Ground-state bootstrap of coupled anharmonic modes

On the whole of ℝ², with ħ = 1, H = 0.5p_x² + 0.25p_y² + V and
  V = −0.5x² + 0.25x⁴ + y² + 0.25y⁴ + 0.5x²y² − 0.25x³y − 0.1y³.
Bound the ground energy E₀ on both sides.

Bounds, including derived ones, are rounded outwards (lower ones down, upper ones up). Widths, growth factors and percentages come from the printed numbers, and keep two significant digits.

The partial derivatives of V are
  V_x = x³ − 0.75x²y + xy² − x
  V_y = −0.25x³ + x²y + y³ − 0.3y² + 2y
Stationarity, ⟨[H, O]⟩ = 0, gives
  O = xp_x: ⟨p_x²⟩ = ⟨x⁴⟩ − 0.75⟨x³y⟩ + ⟨x²y²⟩ − ⟨x²⟩
  O = yp_y: ⟨p_y²⟩ = −0.5⟨x³y⟩ + 2⟨x²y²⟩ + 2⟨y⁴⟩ − 0.6⟨y³⟩ + 4⟨y²⟩
  O = p_x: ⟨x³⟩ − 0.75⟨x²y⟩ + ⟨xy²⟩ − ⟨x⟩ = 0
  O = p_y: −0.25⟨x³⟩ + ⟨x²y⟩ + ⟨y³⟩ − 0.3⟨y²⟩ + 2⟨y⟩ = 0
So E₀ = ⟨ε⟩, with ε = 0.75x⁴ − 0.75x³y + 1.5x²y² + 0.75y⁴ − 0.25y³ − x² + 2y².

Every state has ⟨O†O⟩ ≥ 0, and the ground state also has ⟨O†[H, O]⟩ ≥ 0, as O cannot lower its energy. For O = ∂_x + W, with a polynomial W, these are ⟨P⟩ ≥ 0 and ⟨N⟩ ≥ 0, where
  P = xV_x + W² − W_x, N = ½V_xx − 2WV_x + 0.5W_x² + 0.25W_y², and likewise in the other variables, with their own ⟨p²⟩ from above as the first term of P.

From below:
  O = ∂_x + 0.5x − 0.2y + 0.1xy + 0.1y²: P₁ = x⁴ − 0.75x³y + 1.01x²y² + 0.02xy³ + 0.01y⁴ + 0.1x²y + 0.06xy² − 0.04y³ − 0.75x² − 0.2xy + 0.04y² − 0.1y − 0.5
  O = ∂_y − 0.2x + 2.4y − 0.1y²: P₂ = −0.5x³y + 2x²y² + 2.01y⁴ + 0.04xy² − 1.08y³ + 0.04x² − 0.96xy + 9.76y² + 0.2y − 2.4
  ε − 0.5P₁ − 0.25P₂ = 0.25x⁴ − 0.25x³y + 0.495x²y² − 0.01xy³ + 0.2425y⁴ − 0.05x²y − 0.04xy² + 0.04y³ − 0.635x² + 0.34xy − 0.46y² + 0.85
This equals 0.41 + vᵀGv, where the positive pivots of G's Gaussian elimination show that it is a sum of squares:
  v = (y², xy, x², y, x, 1), G = [0.2425, −0.005, 0.166, 0.02, −0.0141, −0.243; −0.005, 0.163, −0.125, −0.0059, −0.0189, 0.162; 0.166, −0.125, 0.25, −0.0061, 0, −0.323; 0.02, −0.0059, −0.0061, 0.026, 0.008, 0; −0.0141, −0.0189, 0, 0.008, 0.011, 0; −0.243, 0.162, −0.323, 0, 0, 0.44], pivots ≈ 0.24, 0.16, 0.046, 0.012, 0.0043, 0.0081
Hence E₀ ≥ 0.41.

From above:
  O = ∂_x + 1.9x: N₃ = −3.8x⁴ + 2.85x³y − 3.8x²y² + 5.3x² − 0.75xy + 0.5y² + 1.305
  O = ∂_y + 2.9y: N₄ = 1.45x³y − 5.8x²y² − 5.8y⁴ + 1.74y³ + 0.5x² − 10.1y² − 0.3y + 3.1025
  −ε − 0.21N₃ − 0.17N₄ − 0.01V_x − 0.01V_y = 0.048x⁴ − 0.095x³y + 0.284x²y² + 0.236y⁴ − 0.0075x³ − 0.0025x²y − 0.01xy² − 0.0558y³ − 0.198x² + 0.1575xy − 0.385y² + 0.01x + 0.031y − 0.801475
This equals −1.03 + vᵀGv:
  v = (y², xy, x², y, x, 1), G = [0.236, 0, 0.08, −0.0279, −0.001, −0.2; 0, 0.124, −0.0475, −0.004, 0.005, 0.08; 0.08, −0.0475, 0.048, −0.00625, −0.00375, −0.1; −0.0279, −0.004, −0.00625, 0.015, −0.00125, 0.0155; −0.001, 0.005, −0.00375, −0.00125, 0.002, 0.005; −0.2, 0.08, −0.1, 0.0155, 0.005, 0.228525], pivots ≈ 0.24, 0.12, 0.0027, 0.011, 9.5×10⁻⁴, 0.0045
Hence E₀ ≤ 1.03.

Give weight 1 to x and y and weight 2 to each momentum. Both conditions, for all O up to a total weight, and stationarity, for products of two such O, form a semidefinite program in the moments. Its least and greatest ⟨H⟩ bound E₀, and its duals are checked exactly. The width between the bounds is relative to the zero-point energy, E₀ − min V ≈ 1.00.

constraints | free moments | lower | upper | width | seconds
⟨V⟩ with position moments only | 14 | −0.2614 | none | — | 0.01
weight 2, without ⟨O†[H, O]⟩ ≥ 0 | 11 | 0.458 | none | — | 0.02
weight 2 (8 operators) | 17 | 0.458 | 0.978 | 0.52 | 0.03
weight 3 (16 operators) | 35 | 0.7367 | 0.802 | 0.065 | 0.09
weight 4 (30 operators) | 52 | 0.742039 | 0.7434 | 0.0014 | 0.5
weight 5 (50 operators) | 85 | 0.74207756 | 0.7420804 | 2.8×10⁻⁶ | 2
weight 6 (80 operators) | 115 | 0.74207774 | 0.74207776 | 2.0×10⁻⁸ | 11

Trial states give E₀ ≤ 0.753 (Hartree product) and E₀ ≤ 0.74207775 (44 oscillator states a variable). The bootstrap's upper bound passes the first at weight 4.

With constraints left out at weight 4, each bound's distance from the opposite end of the best interval, [0.74207774, 0.74207775], grows by the factor in brackets:

restriction | lower | upper
no product of two momenta | 0.74175 (×8.5) | 0.7443 (×1.7)
⟨O†O⟩ only without momenta | 0.678 (×1700) | 0.803 (×46)
⟨O†[H, O]⟩ ≥ 0 only to weight 3, stationarity kept | 0.7367 (×140) | 0.802 (×45)
⟨O†O⟩ only to weight 3 | 0.7391 (×77) | 0.773 (×23)
no O of weight 4 acts on y | 0.74169 (×10) | 0.762 (×15)

The same constraints bound other means. The further columns are uncertified.

mean of | certified at weight 4 | a loose optimum at weight 2, without ⟨O†[H, O]⟩ ≥ 0 | Hartree product state
x | [0.0057, 0.0120] | 0.0051 | 0.011
y | [0.01939, 0.01972] | 0.018 | 0.019
x² | [0.6279, 0.6318] | 1.11 | 0.61
y² | [0.20289, 0.20302] | 0.21 | 0.20
xy | [0.03889, 0.03913] | 0.069 | 0.00021
x⁴ | [0.9938, 0.9987] | 1.37 | 0.93
p_x² | [0.4367, 0.4387] | 0.23 | 0.44

The covariance of x and y is in [0.03865, 0.03902], so they are correlated. A Gaussian with variances 0.55 and 0.2, centred at (0.01, 0.02), gives E₀ ≤ 0.7761, above the best upper bound by 3.4% of the zero-point energy. The harmonic approximation min V + ½Σω, with min V ≈ −0.261 and ω ≈ 1.13, 1.51, gives 1.059, which is provably too high.